Moment hierarchy for the spin-1/2 XY model on the star lattice, J = (1, 0.8)

Spins 1/2 with Pauli matrices X, Y, Z sit on the infinite star lattice (3.12²). Its 2D cell has six sites (A1 to A6), and A6(0,−1) is A6 shifted by (0,−1) cells. Each cell's nine bonds form two symmetry classes:
class 1, J₁ = 1: A1–A2, A1–A3, A2–A3, A4–A5, A4–A6, A5–A6 (making triangles)
class 2, J₂ = 0.8: A1–A6(0,−1), A2–A4, A3–A5(−1,0) (making dimers)
H = Σ J (XᵢXⱼ + YᵢYⱼ) counts each bond once. Bound the ground-state energy per site, e.

Bounds and proved ranges are rounded outwards (lower ends down, upper ends up). Gaps and percentages come from the printed numbers.

Let t₁, t₂ be the means of ⟨XX + YY⟩ over each class. Then e = t₁ + 0.4 t₂. Averaged over spin rotations about z, a bond has ⟨XX⟩ = ⟨YY⟩ = t/2. Squares give a first bound. Products are symmetrized, so that anticommuting strings cancel, and a string outside H is bounded by ±1.
Call A1 site 0 and A2, A3, A6(0,−1) sites 1 to 3, with T₁ = X₀X₁+X₀X₂+Y₀Y₁+Y₀Y₂ and T₂ = X₀X₃+Y₀Y₃. For V = 4 + T₁ + 0.9 T₂,
  0 ≤ V² = 16 + 8T₁ + 7.2 T₂ + T₁² + 1.8 T₁T₂ + 0.81 T₂².
On average T₁ = 2t₁, T₂ = t₂, T₁² ≤ 8 + 2t₁, T₁T₂ ≤ 4 and T₂² ≤ 4, so 18t₁ + 7.2 t₂ ≥ −34.44.
Multiplying by 1/18 gives e ≥ −1.9134.

Any state bounds e from above. These repeat a unit along the given cell vectors, perhaps with commuting or disjoint gates on top, so that interval arithmetic can evaluate them on the infinite lattice.
optimized unit | repeated by | e ≤
six unentangled spins | (1,0) (0,1) | −0.9 + 10⁻⁶
six spins with 9 commuting gates exp(−iθSᶻSᶻ), one a bond, in local axes | (1,0) (0,1) | −1.0249
one 15-site and one 9-site cluster | (2,−2) (1,1) | −1.0516
two 12-site clusters joined by six 4-site gates | (2,−4) (1,0) | −1.1042

The matrix ⟨P†Q⟩ over any list of operators is positive semidefinite in every state. A ground state averaged over symmetries keeps its energy, so entries can be equated under translations and 12 point operations, and many vanish or coincide by spin symmetries and time reversal. Optimizing over the remaining entries, or moments, is a semidefinite program, whose dual certificate is verified in interval arithmetic. The list is centred on A1, with 1 included, and reach is the sum of an operator's sites' distances from the centre, in bonds. For example, with A1, A2, A6(0,−1), A3 as sites 0 to 3, the matrix's real part includes
P \ Q | X₀ | X₁ | X₂ | iZ₀Y₂ | iZ₀Y₃
X₀ | 1 | (1/2)t₁ | (1/2)t₂ | (1/2)t₂ | (1/2)t₁
X₁ | (1/2)t₁ | 1 | ⟨X₁X₂⟩ | 0 | 0
X₂ | (1/2)t₂ | ⟨X₁X₂⟩ | 1 | −⟨Z₀Z₂⟩ | 0
iZ₀Y₂ | (1/2)t₂ | 0 | −⟨Z₀Z₂⟩ | 1 | ⟨X₁X₂⟩
iZ₀Y₃ | (1/2)t₁ | 0 | 0 | ⟨X₁X₂⟩ | 1

rung | operators added (how many) | moments | e ≥ | relative gap to −1.1042 | uncertified t₁, t₂ | seconds
1 | X, Y, Z to reach 1 (12); H's own bond strings to reach 1 (6) | 6 | −1.3467 | 22% | −0.79, −1.39 | <0.1
2 | X, Y, Z to reach 6 (144); H's own bond strings to reach 8 (54) | 204 | −1.3199 | 20% | −0.67, −1.63 | 0.1
3 | other Pauli strings on bonds to reach 6 (119) | 407 | −1.2288 | 11% | −0.58, −1.61 | 0.3
4 | products of spins two steps apart to reach 3 (72) | 697 | −1.2174 | 10% | −0.56, −1.64 | 0.7
5 | three-spin products to reach 3 (189) | 1299 | −1.1795 | 6.8% | −0.56, −1.54 | 2
6 | H's own bond strings to reach 12 (128); other Pauli strings on bonds to reach 14 (595); products of spins two steps apart to reach 7 (252); three-spin products to reach 8 (540) | 6996 | −1.1670 | 5.7% | −0.55, −1.53 | 100
Three-spin products live on connected triples.

Starting from rung 5's −1.1795, each group of operators is either dropped or extended by one shell, and the extensions' gains were used to choose rung 6:
operators | e ≥ if dropped | next reach (how many) | moments | e ≥ if extended
X, Y, Z | −1.1816 | 7 (189) | 1565 | −1.1795
H's own bond strings | −1.1812 | 9 (78) | 1405 | −1.1792
other Pauli strings on bonds | −1.1823 | 7 (175) | 1523 | −1.1738
products of spins two steps apart | −1.1805 | 4 (126) | 1540 | −1.1788
three-spin products | −1.2174 | 4 (243) | 1527 | −1.1776
Dropping three-spin products costs most, 0.0379 or 50% of that rung's gap. Of the extensions that were run, that of other Pauli strings on bonds gains most, 0.0057 or 7.6% of that rung's gap. Adding other Pauli strings on bonds gained 0.0911 at first, but only 0.0028 of that is lost by dropping them now.

Rung 6 raises the −1.9134 worked out above to −1.1670, with a separate certificate that isn't printed. So −1.1670 ≤ e ≤ −1.1042, which is 0.2042 to 0.2670 below the unentangled state's −0.9. Diagonalizing 12 sites with periods (1,0) (1,−2) gives an uncertified −1.1902, which the lower bound rules out for the infinite lattice. Minimizing and maximizing a mean under rung 5 and e ≤ −1.1042 bounds it too.
symmetry-averaged mean | rung 6, uncertified | best trial state | proved range
t₁ | −0.555 | −0.521 | −0.657 to −0.368
t₂ | −1.530 | −1.458 | −1.840 to −1.118
XX on A1–A4 (2 steps) | 0.203 | not run | 0.069 to 0.277
XX on A1–A5 (3 steps) | −0.085 | not run | −0.554 to 0.392
XX on A1–A2(0,−1) (3 steps) | −0.197 | not run | −0.325 to 0.153
XX on A1–A2(−1,0) (4 steps) | 0.081 | not run | −0.322 to 0.542
XX on A1–A1(0,1) (4 steps) | 0.068 | not run | not run

At other values of J₂, rung 5 and a state with commuting gates, its repeating unit and angles chosen afresh for each row, give these bounds, beside the rung's uncertified means:
J₂ | e ≥ | e ≤ | relative gap | t₁ | t₂ | XX on A1–A4
0.2 | −0.7689 | −0.7228 | 6.4% | −0.66 | −1.13 | 0.13
0.4 | −0.8914 | −0.8037 | 11% | −0.63 | −1.31 | 0.17
0.6 | −1.0298 | −0.9058 | 14% | −0.60 | −1.45 | 0.20
1 | −1.3377 | −1.1582 | 15% | −0.53 | −1.62 | 0.21
1.2 | −1.5027 | −1.3095 | 15% | −0.50 | −1.68 | 0.21
1.6 | −1.8481 | −1.6420 | 13% | −0.43 | −1.77 | 0.19